Raising a lower bound with T1 and T2 operators, a few at a time: 5 electrons in 5 orbitals of the aminoxyl radical with its N–H3 and N–H4 bonds stretched to 1.70 Å

The aminoxyl radical (H₂NO, SMILES N[O]), with its N–H3 and N–H4 bonds stretched from 1.02 to 1.70 Å. Bond lengths in Å: N–O 1.28. We keep 5 electrons in 5 atom-centred combinations of ROHF/6-31G* orbitals of the doublet, and freeze the other 12. They are 1 = p(N), 2 = p(O), 3 = pz(N), 4 = s(H3), 5 = s(H4).

Let a_p and b_p remove an up and a down electron from orbital p, and E_pq = a_p†a_q + b_p†b_q. Then H = Σ h_pq E_pq + ½ Σ (pq|rs) (E_pq E_rs − δ_qr E_ps) is defined by these rounded integrals, with h_pq = h_qp and (pq|rs) = (qp|rs) = (rs|pq). Any others are set to zero. That can drop small repulsion integrals, apart from their mean field, which we add to h. With that and the rounding, this H is only a model of the active space. Energies are in millihartree.
h11 = −2205, h22 = −1983, h33 = −2205, h44 = −1492, h55 = −1492, h12 = −133, h14 = 7, h15 = 7, h24 = −13, h25 = −13, h34 = −72, h35 = 72, h45 = −34
(11|11) = 699, (11|22) = 365, (11|33) = 639, (11|44) = 325, (11|55) = 325, (22|22) = 798, (22|33) = 385, (22|44) = 225, (22|55) = 225, (33|33) = 725, (33|44) = 341, (33|55) = 341, (44|44) = 618, (44|55) = 203, (55|55) = 618
(12|12) = 5, (13|13) = 36, (14|14) = 9, (15|15) = 9, (23|23) = 3, (24|24) = 2, (25|25) = 2, (34|34) = 11, (35|35) = 11, (45|45) = 5
(11|14) = 7, (11|15) = 7, (11|24) = 6, (11|25) = 6, (11|34) = −14, (11|35) = 14, (11|45) = 32, (22|12) = −6, (22|14) = 2, (22|15) = 2, (22|24) = −3, (22|25) = −3, (22|34) = −22, (22|35) = 22, (33|14) = 7, (33|15) = 7, (33|24) = 6, (33|25) = 6, (33|34) = −17, (33|35) = 17, (33|45) = 30, (44|12) = −2, (44|13) = −3, (44|14) = 4, (44|15) = 4, (44|23) = −2, (44|24) = −4, (44|25) = 3, (44|34) = −5, (44|35) = −7, (44|45) = 2, (55|12) = −2, (55|13) = 3, (55|14) = 4, (55|15) = 4, (55|23) = 2, (55|24) = 3, (55|25) = −4, (55|34) = 7, (55|35) = 5, (55|45) = 2
(12|14) = 2, (12|15) = 2, (14|15) = 8, (34|35) = 3

E₀ is the lowest energy of this finite-basis H for 5 electrons with total spin 1/2. ⟨H⟩ is linear in the moments γ_pq = ⟨E_pq⟩ and Γ(pq|rs) = ⟨E_pq E_rs⟩ − δ_qr γ_ps, the spin-free one- and two-electron reduced density matrices (RDMs). As H is real, we can take the state to be real, with γ_pq = γ_qp and Γ(pq|rs) = Γ(rs|pq) = Γ(qp|sr). Minimizing ⟨H⟩ over all values of the moments that meet a chosen set of necessary conditions is a semidefinite program, and gives a lower bound (the variational 2-RDM method, or bootstrap).

Our operators are the excitations E_pq, the triplet excitations M_pq = √6 b_p†a_q, the singlet pairs S_pq = b_q a_p + b_p a_q, the triplet pairs T_pq = √6 a_q a_p, the hole pairs S† and T†, and c_p = √2 a_p and c†. The square roots only clear fractions. Averaging a state over all directions of its spin leaves γ and Γ unchanged, so we always do so, for trial states too. Then γ and Γ determine the averages of our operators' products, through ⟨a_p†a_q⟩ = γ_pq/2, ⟨a_p†b_r†b_s a_q⟩ = [2Γ(pq|rs) + Γ(ps|rq)]/6 and ⟨a_p†a_r†a_s a_q⟩ = [Γ(pq|rs) − Γ(ps|rq)]/6, and the same with a and b exchanged.

The N-representability conditions that we impose are:
- Sum rules, two for the number of electrons and one for the total spin: Σ γ_pp = 5, Σ_r Γ(pq|rr) = 4γ_pq and Σ Γ(pq|qp) = −4.
- The square O†O has ⟨O†O⟩ ≥ 0 for every real combination O of the operators in a chosen basis, so that their moment matrix ⟨A†B⟩ is positive semidefinite. It has a block for each type of operator, and the constant 1 counts as type E. Complete blocks give the P (S, T), Q (S†, T†) and G (E, M) conditions.

For a cubic operator O, the three-body terms cancel in the anticommutator {O†, O} = O†O + OO†, which we take as its square. So ⟨{O†, O}⟩ ≥ 0 is one more condition on the same moments (Erdahl). Cubic operators in the basis get blocks of their own, with entries ⟨{A†, B}⟩. The blocks Ec and Ma hold the products E_pq c_r (spin 1/2) and M_pq a_r (spin 3/2), and if complete they give the T2 condition. Sc and Ta hold S_pq c_r (spin 1/2) and T_pq a_r (spin 3/2), and give T1. Not all are independent, as S_pq c_r + S_qr c_p + S_rp c_q = 0. As in the T2′ condition, block Ec can also take linear operators L′ and L″, through ⟨(O + L′)†(O + L′) + (O + L″)(O + L″)†⟩ ≥ 0. We still write this as ⟨{O†, O}⟩, counting L′ and L″ among O's terms and marking them, as in c1′ and c1″.

This H is small enough to diagonalize, so we do that first. To make a trial state, we take the main kets of the exact lowest state, and optimize and round their amplitudes. This trial state, which we don't normalize, gives an upper bound. In its kets, pq creates the singlet pair a_p†b_q† + a_q†b_p†, pp creates a_p†b_p†, and a lone p creates a_p†.
ψ = 50|12 34 5⟩ − 50|12 35 4⟩ − 45|11 45 2⟩ + 43|22 33 4⟩ + 43|22 33 5⟩ + 41|12 33 4⟩ + 41|12 33 5⟩ + 41|22 34 5⟩ − 41|22 35 4⟩ + 40|11 34 2⟩ − 40|11 35 2⟩ − 37|22 34 1⟩ + 37|22 35 1⟩ − 34|22 33 1⟩ + 34|22 45 1⟩ + 30|11 33 2⟩ + 30|12 44 5⟩ + 30|12 55 4⟩ + 23|22 44 5⟩ + 23|22 55 4⟩ + 19|11 44 2⟩ + 19|11 55 2⟩ + 18|11 34 5⟩ − 18|11 35 4⟩ − 17|12 44 3⟩ + 17|12 55 3⟩ − 15|22 44 3⟩ + 15|22 55 3⟩ − 14|22 44 1⟩ − 14|22 55 1⟩ + 13|11 33 4⟩ + 13|11 33 5⟩ + 13|11 44 5⟩ + 13|11 55 4⟩ + 8|13 24 5⟩ − 8|15 34 2⟩ + 7|33 45 2⟩ − 6|11 44 3⟩ + 6|11 55 3⟩ − 4|14 33 2⟩ − 4|15 33 2⟩ − 3|14 55 2⟩ − 3|15 44 2⟩ + 2|34 55 2⟩ − 2|35 44 2⟩
Its energy is U ≈ −6372.515. The orbitals hold 0.99, 1.27, 1.01, 0.87 and 0.87 electrons, each rounded separately. By the gap we mean U minus the lower bound, and by a gain or loss a rise or fall of the lower bound. We also use E₀ to judge our progress and decide when to stop.

We start with every linear and quadratic operator in the basis. The bound is then −6398.51.

At each step we look for single operators or small groups that would rule out the current minimizer, and shortlist them, mainly by cheap estimates that use ψ. We try each candidate by solving again, and keep the one that raises the bound most per operator. Those that we show or work through are picked afterwards: the winner, and a sample that favours large gains and violations. Choices are made before rounding, and ties or very near ties are broken arbitrarily. Gains, losses and computed bounds follow from the rounded gaps, so a very small gain or loss shows as zero. Moments, matrix entries, weights and other diagnostics are each rounded from unrounded values, so they can disagree in the last digits, or show as zero when small. Numbers are computed in floating point unless they are called proved. Proved bounds are rounded outwards, and the windows between them come from the printed numbers. By the minimizer we mean the optimal moments, taken near their analytic centre if they aren't unique.

The dual solution is a certificate: it writes ⟨H⟩ as the bound plus nonnegative terms, such as weighted squares. A term's slack is its value in ψ, so the slacks add up to the gap and show where the bound, or ψ, falls short. In a tight certificate, an operator's square can therefore have a large weight only if the operator nearly annihilates ψ. A certificate's split into squares isn't unique, so squares that we quote in different places can come from different splits. If a square averages to −v at the minimizer, forcing it up to zero should raise the bound by about kv²/2, where k is its stiffness. A new operator often gains more than that, since it allows other squares too. One extra solve gives the stiffness of every square: 1/k = gᵀ(∇²Φ)⁻¹g, where g is the gradient of that average with respect to the independent moments, and Φ = −μ Σ log det is the interior-point solver's barrier, summed over the blocks and scalar inequalities, at the central path's point with μ = gap/200.

Step 1. The gap is 25.99. We try 22 candidates, and show 8.
Slack in each block or other part of the certificate, leaving out any that rounds to zero: E 10.2, M 8.1, S 3.1, S† 4.1, T† 0.5.
Terms with most slack, taking at most one from each block: the square of M33 + 0.64 M43 − 0.64 M53 + 0.36 M44 + … with weight 8.6 has 3.3; the square of E33 − 0.8 E22 + 0.74 E11 − 0.92 + … with weight 63 has 3.2.
(a) The minimizer has γ11 = 1.04 (0.99 in ψ) and γ45 = −0.15 (−0.10 in ψ; coefficient −68 in ⟨H⟩, counting every term with this moment). For A = T12a3, B = T12a4 and C = T12a5,
⟨{A†, A}⟩ = 6 − 3γ11 − 3γ22 − 3γ33 + Γ(11|22) + Γ(11|33) − Γ(12|21) − Γ(13|31) + Γ(22|33) − Γ(23|32) = 0.44
⟨{A†, B}⟩ = −3γ34 + Γ(11|34) − Γ(13|41) + Γ(22|34) − Γ(23|42) = 0.39, ⟨{B†, B}⟩ = 6 − 3γ11 − 3γ22 − 3γ44 + Γ(11|22) + Γ(11|44) − Γ(12|21) − Γ(14|41) + Γ(22|44) − Γ(24|42) = 0.32
⟨{A†, C}⟩ = −3γ35 + Γ(11|35) − Γ(13|51) + Γ(22|35) − Γ(23|52) = −0.39, ⟨{B†, C}⟩ = −3γ45 + Γ(11|45) − Γ(14|51) + Γ(22|45) − Γ(24|52) = −0.26, ⟨{C†, C}⟩ = 6 − 3γ11 − 3γ22 − 3γ55 + Γ(11|22) + Γ(11|55) − Γ(12|21) − Γ(15|51) + Γ(22|55) − Γ(25|52) = 0.32
So O = A − 0.6B + 0.6C has ⟨{O†, O}⟩ = −0.078, against 0.035 in ψ.
Adding T12a3, T12a4 and T12a5 would give the enlarged matrix the lowest eigenvalue −0.056, whose eigenvector's square has stiffness 230, which suggests a gain of 0.36. They gain 0.47, though none of them helps alone.
(b) The minimizer has Γ(45|54) = −0.42 (−0.50 in ψ; coefficient 5 in ⟨H⟩) and Γ(34|43) = 0.30 (0.25 in ψ; coefficient 11 in ⟨H⟩). For A = T34a5,
⟨{A†, A}⟩ = 6 − 3γ33 − 3γ44 − 3γ55 + Γ(33|44) + Γ(33|55) − Γ(34|43) − Γ(35|53) + Γ(44|55) − Γ(45|54) = −0.09
So O = A has ⟨{O†, O}⟩ = −0.090, against 0.0047 in ψ.
Adding T34a5 would give eigenvalue −0.092 and stiffness 360, so we expect 1.5. It gains 2.12.
(c) The minimizer has Γ(35|53) = 0.30 (0.25 in ψ; coefficient 11 in ⟨H⟩) and Γ(45|54) = −0.42 (−0.50 in ψ; coefficient 5 in ⟨H⟩). For A = M53a4 and B = M53a5,
⟨{A†, A}⟩ = 3γ55 + Γ(33|44) − 2Γ(33|55) − Γ(34|43) − Γ(35|53) − 2Γ(44|55) − Γ(45|54) = 0.21
⟨{A†, B}⟩ = Γ(33|45) − Γ(34|53) − 3Γ(45|55) = 0.60, ⟨{B†, B}⟩ = 3γ55 − Γ(33|55) − 2Γ(35|53) − 3Γ(55|55) = 1.00
So O = A − 0.5B has ⟨{O†, O}⟩ = −0.14, against 0.10 in ψ.
Adding M53a4 and M53a5 would give eigenvalue −0.11 and stiffness 290, so we expect 1.8. They gain 1.68, though neither helps alone.
Gains from other candidates: M33a4, M44a5 and M54a5 → 0.88; M33a5, M43a4 and M43a5 → 2.51; M33a5, M44a5 and M54a5 → 0.88; S11c2 and S22c1 → 0.50; T12a3 and T12a5 → 0.10.
We keep T34a5, which takes three electrons from pz(N), s(H3) and s(H4).

Step 2. The gap is 23.87. We try 22 candidates, and show 9.
(a) The minimizer has Γ(34|45) = 0.04 (0.17 in ψ; coefficient 0 in ⟨H⟩) and Γ(35|54) = −0.04 (−0.17 in ψ; coefficient 0 in ⟨H⟩). For A = S45c3, B = S44c5 and C = S55c4,
⟨{A†, A}⟩ = 4 − 2γ33 − 2γ44 − 2γ55 + Γ(33|44) + Γ(33|55) + 2Γ(44|55) + 2Γ(45|54) = 0.61
⟨{A†, B}⟩ = 2γ34 − 2Γ(34|44) + 2Γ(35|54) = 0.71, ⟨{B†, B}⟩ = 8 − 8γ44 − 4γ55 + 4Γ(44|44) + 4Γ(44|55) = 0.92
⟨{A†, C}⟩ = 2γ35 + 2Γ(34|45) − 2Γ(35|55) = −0.71, ⟨{B†, C}⟩ = 4γ45 − 4Γ(44|45) − 4Γ(45|55) = −0.12, ⟨{C†, C}⟩ = 8 − 4γ44 − 8γ55 + 4Γ(44|55) + 4Γ(55|55) = 0.92
So O = A − 0.6B + 0.6C has ⟨{O†, O}⟩ = −0.35, against 0.022 in ψ.
Adding S44c5, S45c3 and S55c4 would give eigenvalue −0.21 and stiffness 150, so we expect 3.3. They gain 2.55, though none of them helps alone.
(b) The minimizer has γ11 = 1.04 (0.99 in ψ). For A = T12a5 and B = T12a3,
⟨{A†, A}⟩ = 6 − 3γ11 − 3γ22 − 3γ55 + Γ(11|22) + Γ(11|55) − Γ(12|21) − Γ(15|51) + Γ(22|55) − Γ(25|52) = 0.28
⟨{A†, B}⟩ = −3γ35 + Γ(11|35) − Γ(13|51) + Γ(22|35) − Γ(23|52) = −0.399, ⟨{B†, B}⟩ = 6 − 3γ11 − 3γ22 − 3γ33 + Γ(11|22) + Γ(11|33) − Γ(12|21) − Γ(13|31) + Γ(22|33) − Γ(23|32) = 0.44
So O = A + 0.8B has ⟨{O†, O}⟩ = −0.077, against 0.047 in ψ.
Adding T12a3 and T12a5 would give eigenvalue −0.050 and stiffness 290, so we expect 0.36. They gain 0.41, and separately they gain 0.00 and 0.00.
(c) The minimizer has Γ(11|45) = −0.31 (−0.20 in ψ; coefficient 64 in ⟨H⟩) and Γ(22|45) = −0.22 (−0.14 in ψ; coefficient 0 in ⟨H⟩). For A = M31a2, B = M41a2 and C = M51a2,
⟨{A†, A}⟩ = 3γ33 + Γ(11|22) − 2Γ(11|33) − Γ(12|21) − Γ(13|31) − 2Γ(22|33) − Γ(23|32) = 0.66
⟨{A†, B}⟩ = 3γ34 − 2Γ(11|34) − Γ(13|41) − 2Γ(22|34) − Γ(23|42) = −0.39, ⟨{B†, B}⟩ = 3γ44 + Γ(11|22) − 2Γ(11|44) − Γ(12|21) − Γ(14|41) − 2Γ(22|44) − Γ(24|42) = 0.65
⟨{A†, C}⟩ = 3γ35 − 2Γ(11|35) − Γ(13|51) − 2Γ(22|35) − Γ(23|52) = 0.39, ⟨{B†, C}⟩ = 3γ45 − 2Γ(11|45) − Γ(14|51) − 2Γ(22|45) − Γ(24|52) = 0.36, ⟨{C†, C}⟩ = 3γ55 + Γ(11|22) − 2Γ(11|55) − Γ(12|21) − Γ(15|51) − 2Γ(22|55) − Γ(25|52) = 0.65
So O = A + B − C has ⟨{O†, O}⟩ = −0.32, against 0.19 in ψ.
Adding M31a2, M41a2 and M51a2 would give eigenvalue −0.10 and stiffness 240, so we expect 1.2. They gain 1.10, though none of them helps alone.
Gains from other candidates: M53a4 and M53a5 → 0.29; S11c2 and S22c1 → 0.05; S15c4, S45c3 and S55c4 → 0.09; T12a3 and T12a4 → 0.41; T12a3, T12a4 and T12a5 → 0.75; T12a3, T12a5 and T23a5 → 0.74.
We keep S44c5, S45c3 and S55c4. The new certificate has S44c5 in the square of S45c3 − 0.57 S44c5 + 0.57 S55c4, with weight 13, and its cross terms with S44c5 supply −29 of the coefficient −144 of γ34 in ⟨H⟩.

Step 3. The gap is 21.32. We try 69 candidates, and show 14.
(a) The minimizer has γ11 = 1.04 (0.99 in ψ) and Γ(11|45) = −0.32 (−0.20 in ψ; coefficient 64 in ⟨H⟩). For A = T12a4 and B = T12a5,
⟨{A†, A}⟩ = 6 − 3γ11 − 3γ22 − 3γ44 + Γ(11|22) + Γ(11|44) − Γ(12|21) − Γ(14|41) + Γ(22|44) − Γ(24|42) = 0.301
⟨{A†, B}⟩ = −3γ45 + Γ(11|45) − Γ(14|51) + Γ(22|45) − Γ(24|52) = −0.319, ⟨{B†, B}⟩ = 6 − 3γ11 − 3γ22 − 3γ55 + Γ(11|22) + Γ(11|55) − Γ(12|21) − Γ(15|51) + Γ(22|55) − Γ(25|52) = 0.301
So O = A + B has ⟨{O†, O}⟩ = −0.036, against 0.091 in ψ.
Adding T12a4 and T12a5 would give eigenvalue −0.022 and stiffness 240, so we expect 0.06. They gain 0.09, and separately they gain 0.00 and 0.00.
(b) The minimizer has Γ(33|33) = 0.28 (0.33 in ψ) and γ45 = −0.15 (−0.10 in ψ; coefficient −68 in ⟨H⟩). For A = S33c4, B = S33c5, C = S14c3 and D = S15c3,
⟨{A†, A}⟩ = 8 − 8γ33 − 4γ44 + 4Γ(33|33) + 4Γ(33|44) = 0.74
⟨{A†, B}⟩ = −4γ45 + 4Γ(33|45) = 0.76, ⟨{B†, B}⟩ = 8 − 8γ33 − 4γ55 + 4Γ(33|33) + 4Γ(33|55) = 0.74
⟨{A†, C}⟩ = 2γ13 − 2Γ(13|33) − 2Γ(13|44) − 2Γ(14|43) = 0.57, ⟨{B†, C}⟩ = −2Γ(13|45) − 2Γ(15|43) = 0.17, ⟨{C†, C}⟩ = 4 − 2γ11 − 2γ33 − 2γ44 + Γ(11|33) + 2Γ(11|44) + 2Γ(14|41) + Γ(33|44) = 0.87
⟨{A†, D}⟩ = −2Γ(13|54) − 2Γ(14|53) = −0.17, ⟨{B†, D}⟩ = 2γ13 − 2Γ(13|33) − 2Γ(13|55) − 2Γ(15|53) = −0.57, ⟨{C†, D}⟩ = −2γ45 + 2Γ(11|45) + 2Γ(14|51) + Γ(33|45) = −0.09, ⟨{D†, D}⟩ = 4 − 2γ11 − 2γ33 − 2γ55 + Γ(11|33) + 2Γ(11|55) + 2Γ(15|51) + Γ(33|55) = 0.87
So O = A − B − 0.4C − 0.4D has ⟨{O†, O}⟩ = −0.43, against 0.18 in ψ.
Adding S14c3, S15c3, S33c4 and S33c5 would give eigenvalue −0.19 and stiffness 130, so we expect 2.3. They gain 2.11.
(c) The minimizer has Γ(34|53) = −0.42 (−0.32 in ψ; coefficient 6 in ⟨H⟩) and Γ(45|54) = −0.39 (−0.50 in ψ; coefficient 5 in ⟨H⟩). For A = M53a4 and B = M53a5,
⟨{A†, A}⟩ = 3γ55 + Γ(33|44) − 2Γ(33|55) − Γ(34|43) − Γ(35|53) − 2Γ(44|55) − Γ(45|54) = 0.30
⟨{A†, B}⟩ = Γ(33|45) − Γ(34|53) − 3Γ(45|55) = 0.632, ⟨{B†, B}⟩ = 3γ55 − Γ(33|55) − 2Γ(35|53) − 3Γ(55|55) = 1.06
So O = A − 0.6B has ⟨{O†, O}⟩ = −0.077, against 0.10 in ψ.
Adding M53a4 and M53a5 would give eigenvalue −0.057 and stiffness 290, so we expect 0.47. They gain 0.43, though neither helps alone.
Gains from other candidates: E13c4, E13c5, E14c3 and E15c3 → 0.16; S14c3, S33c4 and S33c5 → 1.32; S14c5 → 0.44; S15c3, S33c4 and S33c5 → 1.32; S15c4 → 0.44; S23c4 → 0.06; S24c5 → 0.18; S33c4 and S33c5 → 0.61; T12a3 and T12a5 → 0.10; T12a3, T12a5, T23a5 and T24a5 → 0.75; T12a5, T23a5 and T24a5 → 0.50.
We keep S14c3, S15c3, S33c4 and S33c5.

Step 4. The gap is 19.21. We try 66 candidates, and show 6.
Slack by part: E 8.4, M 3.9, S 1.6, S† 3.6, T† 0.1, Sc 1.4, Ta 0.2.
Terms with most slack: the square of E11 + 0.99 E33 + 0.47 E21 − 1.53 + … with weight 79 has 2.6; the square of S44† − S55† + 0.92 S34† + 0.92 S35† + … with weight 14 has 2.2; the square of M22 + 0.9 M12 − 0.76 M43 + 0.76 M53 + … with weight 7.8 has 2.2.
The off-diagonal moments that lower the minimizer's energy most, relative to ψ, are Γ(11|45) = −0.31 (−0.20 in ψ; coefficient 64 in ⟨H⟩), Γ(33|45) = 0.00 (0.07 in ψ; coefficient 60 in ⟨H⟩) and Γ(13|31) = −0.60 (−0.52 in ψ; coefficient 36 in ⟨H⟩).
Gains from some candidates: M31a2, M41a2 and M51a2 → 0.25; S11c4 → 0.44; S11c4, S11c5 and S13c4 → 0.84; S11c5 → 0.44; S25c1 → 0.07; T12a4, T23a4 and T24a5 → 0.36.
A larger group can help where its members can't. So when progress is slow, we may also add many of a block's operators at once, and repeatedly drop those that the certificate needs least. Of the groups along the way that are small enough for one step (never over 14) and keep over 15% of the gain that the pruning starts with, we take the one that gains most per operator. Blocks that are hardly violated or lack fewer than four operators are left out. A dash means that the operators added gain too little to be worth pruning, or that pruning left no such group. In block Ec the pruning starts from only 64 of the missing operators.
block | lowest eigenvalue if complete | missing operators | gain from all | group left by pruning | its gain | per operator
Ec | −0.27 | 135 | 17.66 | – | – | –
Ma | −0.19 | 50 | 7.28 | M11a2, M21a2, M21a5, M31a2, M41a2, M41a4, M42a3, M43a4, M43a5, M51a2, M51a5, M52a3, M53a4, M53a5 | 1.99 | 0.14
Sc | −0.28 | 43 | 13.75 | S35c4, S44c3, S55c3 | 2.74 | 0.91
Ta | −0.11 | 9 | 2.26 | T12a3, T12a4, T12a5, T23a4, T23a5, T24a5 | 1.75 | 0.29
We keep S35c4, S44c3 and S55c3.

Step 5. The gap is 16.47. We try 50 candidates, and show 4.
Gains from some candidates: S11c4, S11c5, S13c4 and S13c5 → 1.99; S11c4, S11c5 and S13c5 → 1.33; S11c4, S13c4, S44c1 and S45c1 → 1.20; T12a4, T23a4 and T24a5 → 0.22.
We again add many operators at once and prune them. In block Ec the pruning starts from only 64 of the missing operators.
block | lowest eigenvalue if complete | missing operators | gain from all | group left by pruning | its gain | per operator
Ec | −0.24 | 135 | 14.96 | E11c2, E21c2, E31c3, E33c1, E33c2, E41c2, E44c1, E51c2, E52c1, E53c5, E55c1, c1′, c2′, c1″ | 1.23 | 0.088
Ma | −0.18 | 50 | 7.45 | M11a2, M21a2, M22a5, M31a4, M31a5, M32a3, M33a5, M34a5 | 1.25 | 0.16
Sc | −0.29 | 40 | 11.01 | S11c4, S11c5, S13c2, S14c2, S15c2, S22c3, S24c1, S25c1, S33c2, S44c1, S44c2, S55c1, S55c2 | 5.17 | 0.40
Ta | −0.053 | 9 | 1.41 | T12a3, T12a4, T12a5, T23a4, T23a5, T24a5 | 1.09 | 0.18
We keep S11c4, S11c5, S13c4 and S13c5.

Step 6. The gap is 14.48. We try 63 candidates, and show 8.
add | lowest eigenvector of the enlarged matrix | eigenvalue −v | eigenvector's square in ψ | k | kv²/2 | gain
M11a2, M21a2, M32a3 | 0.8 M11a2 + 0.6 M21a2 + 0.1 M32a3 | −0.016 | 0.025 | 540 | 0.07 | 0.07
S22c3 | 0.5 S15c3 + 0.5 S14c3 − 0.3 S44c3 − 0.1 S22c3 + … | −0.028 | 0.093 | 960 | 0.38 | 0.39
S25c1 | 0.6 S45c3 + 0.4 S55c4 − 0.4 S44c5 − 0.1 S25c1 + … | −0.0061 | 0.024 | 1400 | 0.03 | 0.07
S33c2 | 0.4 S13c5 − 0.4 S13c4 + 0.4 S55c4 − 0.3 S33c2 + … | −0.032 | 0.075 | 430 | 0.22 | 0.33
S44c1, S45c1 | 0.4 S55c4 + 0.4 S44c5 − 0.4 S45c1 − 0.4 S11c4 + … | −0.058 | 0.11 | 160 | 0.27 | 0.53
S44c2 | 0.5 S44c2 + 0.5 S13c4 + 0.4 S44c5 − 0.3 S45c3 + … | −0.047 | 0.078 | 160 | 0.18 | 0.22
S55c2 | 0.5 S55c2 − 0.5 S13c5 + 0.4 S55c4 + 0.4 S45c3 + … | −0.045 | 0.074 | 180 | 0.18 | 0.22
T13a4, T13a5 | T34a5 + 0.1 T13a4 − 0.1 T13a5 | −0.0031 | 0.0088 | 1100 | 0.01 | 0.02
We keep S22c3, which takes three electrons from p(O) and pz(N).

Step 7. The gap is 14.09. We try 62 candidates, and show 4.
Slack by part: E 5.4, M 2.6, S 1.4, S† 1.2, Sc 3.4, Ta 0.1.
Terms with most slack: the square of E22 − 0.87 E11 − 0.73 E21 − 0.51 E33 + … with weight 64 has 2.1; the square of M22 + 0.79 M12 + 0.53 M11 − 0.2 M33 + … with weight 15 has 1.4; the square of S44c3 − S55c3 − 0.61 S35c4 − 0.3 S45c3 + … with weight 11 has 1.3.
Off the diagonal, the energy is lowered most by Γ(11|45) = −0.28 (−0.20 in ψ; coefficient 64 in ⟨H⟩), Γ(13|31) = −0.59 (−0.52 in ψ; coefficient 36 in ⟨H⟩), Γ(33|45) = 0.042 (0.067 in ψ; coefficient 60 in ⟨H⟩) and Γ(13|13) = −0.05 (−0.02 in ψ; coefficient 36 in ⟨H⟩).
Gains from some candidates: M11a2, M21a2 and M32a3 → 0.06; S15c4 and S25c3 → 0.70; S44c2 → 0.29; S45c1 → 0.26.
We again add many operators at once and prune them. In block Ec the pruning starts from only 64 of the missing operators.
block | lowest eigenvalue if complete | missing operators | gain from all | group left by pruning | its gain | per operator
Ec | −0.23 | 135 | 12.59 | – | – | –
Ma | −0.13 | 50 | 5.39 | M11a2, M21a2, M21a4, M21a5, M31a4, M31a5, M32a3, M33a4, M34a5, M43a5, M53a4 | 0.99 | 0.090
Sc | −0.25 | 35 | 8.63 | S13c2, S14c2, S15c2, S22c5, S24c1, S25c1, S44c1, S55c1, S55c2 | 3.47 | 0.39
Ta | −0.059 | 9 | 0.43 | – | – | –
We keep S13c2, S14c2, S15c2, S22c5, S24c1, S25c1, S44c1, S55c1 and S55c2.

Step 8. The gap is 10.62. We try 35 candidates, and show 7.
Gains from some candidates: S14c5 → 0.34; S15c4 → 0.38; S15c4, S25c3 and S34c2 → 0.81; S22c1 → 0.08; S23c1 → 0.12; S44c2 → 0.27; S45c1 → 0.33.
We again add many operators at once and prune them. In block Ec the pruning starts from only 64 of the missing operators.
block | lowest eigenvalue if complete | missing operators | gain from all | group left by pruning | its gain | per operator
Ec | −0.12 | 135 | 9.18 | – | – | –
Ma | −0.070 | 50 | 2.85 | M11a2, M11a4, M11a5, M12a4, M12a5, M21a2, M21a4, M21a5, M22a4, M22a5, M32a3, M34a5, M43a5, M53a4 | 0.86 | 0.061
Sc | −0.14 | 26 | 5.16 | S11c3, S22c4, S23c1, S33c1, S33c2, S44c2 | 2.87 | 0.48
Ta | −0.014 | 9 | 0.04 | – | – | –
We keep S11c3, S22c4, S23c1, S33c1, S33c2 and S44c2.

Step 9. The gap is 7.75. We try 25 candidates, and show 7.
Terms with most slack: the square of S22c3 + 0.8 S13c2 + 0.47 S11c4 − 0.47 S11c5 + … with weight 13 has 1.2; the square of E33 + 0.91 E11 + 0.27 E21 − 1.96 + … with weight 116 has 0.9.
Off the diagonal, the energy is lowered most by Γ(11|45) = −0.23 (−0.20 in ψ; coefficient 64 in ⟨H⟩), Γ(13|31) = −0.540 (−0.517 in ψ; coefficient 36 in ⟨H⟩) and Γ(13|13) = −0.037 (−0.015 in ψ; coefficient 36 in ⟨H⟩).
Gains from some candidates: S11c2 and S22c1 → 0.61; S22c1 → 0.10; S24c5 → 0.24; S34c2 → 0.13; S35c2 → 0.13; S45c1 → 0.24; S45c2 → 0.09.
We again add many operators at once and prune them. In block Ec the pruning starts from only 64 of the missing operators.
block | lowest eigenvalue if complete | missing operators | gain from all | group left by pruning | its gain | per operator
Ec | −0.074 | 135 | 6.34 | – | – | –
Ma | −0.049 | 50 | 1.30 | M11a2, M21a2, M22a5, M42a4, M52a5 | 0.24 | 0.048
Sc | −0.086 | 20 | 2.29 | S11c2, S22c1, S25c4 | 1.07 | 0.36
Ta | −0.018 | 9 | 0.18 | – | – | –
We keep S11c2, S22c1 and S25c4.

Step 10. The gap is 6.68. We try 25 candidates, and show 6.
Gains from some candidates: S14c5 and S24c3 → 0.49; S23c5 and S24c3 → 0.46; S24c5 → 0.14; S25c3 → 0.22; S35c2 → 0.19; S45c1 → 0.24.
We again add many operators at once and prune them. In block Ec the pruning starts from only 64 of the missing operators.
block | lowest eigenvalue if complete | missing operators | gain from all | group left by pruning | its gain | per operator
Ec | −0.062 | 135 | 5.39 | – | – | –
Ma | −0.032 | 50 | 0.76 | M11a2, M21a2, M21a4, M31a4, M31a5, M32a3, M33a4, M33a5, M43a4, M43a5, M44a5, M53a4, M53a5, M54a5 | 0.29 | 0.021
Sc | −0.058 | 17 | 1.22 | S15c4, S24c3, S25c3 | 0.74 | 0.25
Ta | −0.011 | 9 | 0.06 | – | – | –
We keep S15c4, S24c3 and S25c3.

Step 11. The gap is 5.94. We try 41 candidates, and show 8.
Slack by part: E 1.1, M 0.5, S 0.7, S† 0.5, Sc 3.1.
add | eigenvector | −v | in ψ | k | kv²/2 | gain
S14c5 | 0.5 S55c1 + 0.4 S55c3 + 0.3 S55c2 − 0.3 S14c5 + … | −0.012 | 0.021 | 1000 | 0.07 | 0.16
S23c4 | 0.4 S44c3 − 0.4 S23c4 − 0.4 S24c1 − 0.4 S55c3 + … | −0.020 | 0.017 | 380 | 0.08 | 0.18
S23c5 | 0.5 S55c3 − 0.4 S44c3 − 0.3 S23c5 + 0.3 S35c4 + … | −0.015 | 0.024 | 550 | 0.06 | 0.16
S34c2 | 0.4 S24c3 + 0.4 S44c3 − 0.3 S55c3 + 0.3 S34c2 + … | −0.016 | 0.013 | 670 | 0.09 | 0.18
S45c1 | 0.5 S55c1 + 0.4 S55c3 + 0.3 S55c2 + 0.3 S45c1 + … | −0.011 | 0.018 | 1100 | 0.07 | 0.16
T12a3, T23a4 | T34a5 − 0.05 T23a4 − 0.04 T12a3 | −0.0010 | 0.0056 | 2000 | <0.01 | 0.01
T14a5, T23a4 | T34a5 − 0.08 T23a4 + 0.04 T14a5 | −0.0014 | 0.0061 | 1900 | <0.01 | 0.01
T23a4, T23a5 | T34a5 − 0.2 T23a4 + 0.1 T23a5 | −0.0051 | 0.011 | 1400 | 0.02 | 0.03
We keep S23c4, which takes three electrons from p(O), pz(N) and s(H3).

Step 12. The gap is 5.76. We try 34 candidates, and show 5.
Terms with most slack: the square of S44c1 + 0.76 S44c2 + 0.7 S14c2 + 0.7 S25c1 + … with weight 4.3 has 0.8; the square of E11 + 0.89 E33 + 0.46 E21 − 1.72 + … with weight 112 has 0.7.
Off the diagonal, the energy is lowered most by Γ(11|45) = −0.23 (−0.20 in ψ; coefficient 64 in ⟨H⟩), Γ(33|45) = 0.052 (0.067 in ψ; coefficient 60 in ⟨H⟩), Γ(13|31) = −0.536 (−0.517 in ψ; coefficient 36 in ⟨H⟩) and Γ(22|35) = −0.777 (−0.763 in ψ; coefficient 44 in ⟨H⟩).
Gains from some candidates: S14c5 → 0.12; S35c2 → 0.05; S45c1 → 0.12; S45c2 → 0.09; T23a4 and T23a5 → 0.01.
We again add many operators at once and prune them. In block Ec the pruning starts from only 64 of the missing operators.
block | lowest eigenvalue if complete | missing operators | gain from all | group left by pruning | its gain | per operator
Ec | −0.063 | 135 | 4.48 | – | – | –
Ma | −0.025 | 50 | 0.48 | M33a4, M33a5, M34a5, M43a4, M43a5, M44a5, M53a4, M53a5, M54a5 | 0.10 | 0.011
Sc | −0.014 | 13 | 0.30 | – | – | –
Ta | −0.0082 | 9 | 0.04 | – | – | –
We keep S14c5, which takes three electrons from p(N), s(H3) and s(H4).

Step 13. The gap is 5.64. We try 35 candidates, and show 9.
add | eigenvector | −v | in ψ | k | kv²/2 | gain
S23c5 | 0.5 S45c3 + 0.3 S25c1 − 0.3 S23c5 − 0.3 S44c5 + … | −0.0081 | 0.0093 | 1100 | 0.04 | 0.09
S24c5 | 0.4 S24c1 − 0.3 S14c2 + 0.3 S33c5 + 0.3 S24c5 + … | −0.0084 | 0.019 | 1800 | 0.06 | 0.11
S45c2 | 0.4 S24c1 − 0.3 S14c2 + 0.3 S15c3 − 0.3 S45c2 + … | −0.0080 | 0.018 | 1900 | 0.06 | 0.11
T12a3, T23a4 | T34a5 − 0.03 T23a4 − 0.03 T12a3 | −0.00044 | 0.0051 | 2500 | <0.01 | 0.00
T12a4, T23a4 | T34a5 − 0.07 T12a4 − 0.06 T23a4 | −0.00079 | 0.0053 | 2400 | <0.01 | 0.00
T12a5, T23a5 | T34a5 − 0.06 T12a5 + 0.06 T23a5 | −0.00079 | 0.0054 | 2400 | <0.01 | 0.00
T13a4, T13a5 | T34a5 − 0.03 T13a4 + 0.03 T13a5 | −0.00019 | 0.0049 | 2500 | <0.01 | 0.00
T23a4 | T34a5 − 0.021 T23a4 | −0.00026 | 0.0049 | 2500 | <0.01 | 0.00
T23a4, T23a5 | T34a5 + 0.1 T23a5 − 0.1 T23a4 | −0.0036 | 0.0090 | 1900 | 0.01 | 0.01
We keep S24c5, which takes three electrons from p(O), s(H3) and s(H4).

At steps 2 and 11 we also tried adding many operators at once and pruning them, but got no better small group. With 40 operators added, the bound is −6378.05 and the gap is 5.53. We stop here, after trying two more steps and undoing them, because they gain little per operator. The first one's best candidate, S23c5, would gain only 0.07. Adding many operators at once and pruning them gives no better small group.

To judge what completing one block would gain, we can add up kv²/2 over the negative eigenvectors that it would have at the last minimizer:
block | lowest eigenvalue | Σ kv²/2 | gain
Ec | −0.061 | 6.1 | 4.25
Ma | −0.023 | 0.36 | 0.52
Sc | −0.0068 | 0.02 | 0.07
Ta | −0.0069 | 0.04 | 0.04
Completing every cubic block would leave a gap of 1.268.

To see which of the first 12 choices still matter, we take each out of the final basis in turn:
operators | gain when added | loss if removed now
T34a5 | 2.12 | 0.00
S44c5, S45c3, S55c4 | 2.55 | 1.85
S14c3, S15c3, S33c4, S33c5 | 2.11 | 1.81
S35c4, S44c3, S55c3 | 2.74 | 2.69
S11c4, S11c5, S13c4, S13c5 | 1.99 | 1.92
S22c3 | 0.39 | 0.57
S13c2, S14c2, S15c2, S22c5, S24c1, S25c1, S44c1, S55c1, S55c2 | 3.47 | 5.37
S11c3, S22c4, S23c1, S33c1, S33c2, S44c2 | 2.87 | 3.07
S11c2, S22c1, S25c4 | 1.07 | 1.01
S15c4, S24c3, S25c3 | 0.74 | 0.67
S23c4 | 0.18 | 0.11
S14c5 | 0.12 | 0.14

The sum-of-squares certificate for the conditions that we chose, rounded to rational numbers and verified in exact arithmetic, proves E₀ ≥ −6378.05. These are some of its main squares:
weight | operator | slack
16 | S45c3 − 0.47 S44c5 + 0.36 S55c4 − 0.29 S44c3 + … | 0.2
14 | S13c2 − 0.41 S23c1 + 0.37 S44c3 − 0.36 S33c4 + … | 0.3
12 | S55c1 + 0.64 S55c2 + 0.48 S44c1 − 0.47 S33c2 + … | 0.5
12 | S22c1 + 0.83 S11c2 + 0.39 S44c3 − 0.29 S55c3 + … | 0.2
10 | S55c3 − 0.79 S44c3 + 0.62 S35c4 + 0.31 S33c5 + … | 0.5
8.7 | S44c1 + 0.74 S44c2 + 0.38 S14c2 + 0.34 S11c5 + … | 0.6
To see why S22c1 and S11c2 go together, note that S22c1|22 45 1⟩ = S11c2|11 45 2⟩. These kets have amplitudes 34 and −45 in ψ, so they cancel in S22c1 + 0.76 S11c2. Its square averages to 0.018 in ψ, against 0.45 for S22c1 alone.
Note that S55c3|12 55 3⟩ = S35c4|12 35 4⟩. These kets have amplitudes 17 and −50 in ψ, so they cancel in S55c3 + 0.34 S35c4. Its square averages to 0.17 in ψ, against 0.42 for S55c3 alone.

With the trial state, we have proved −6378.05 ≤ E₀ ≤ −6372.51, a window of 5.54. Our earlier diagonalization gave E₀ ≈ −6372.98, so the lower bound is off by 5.07 and the upper by 0.47.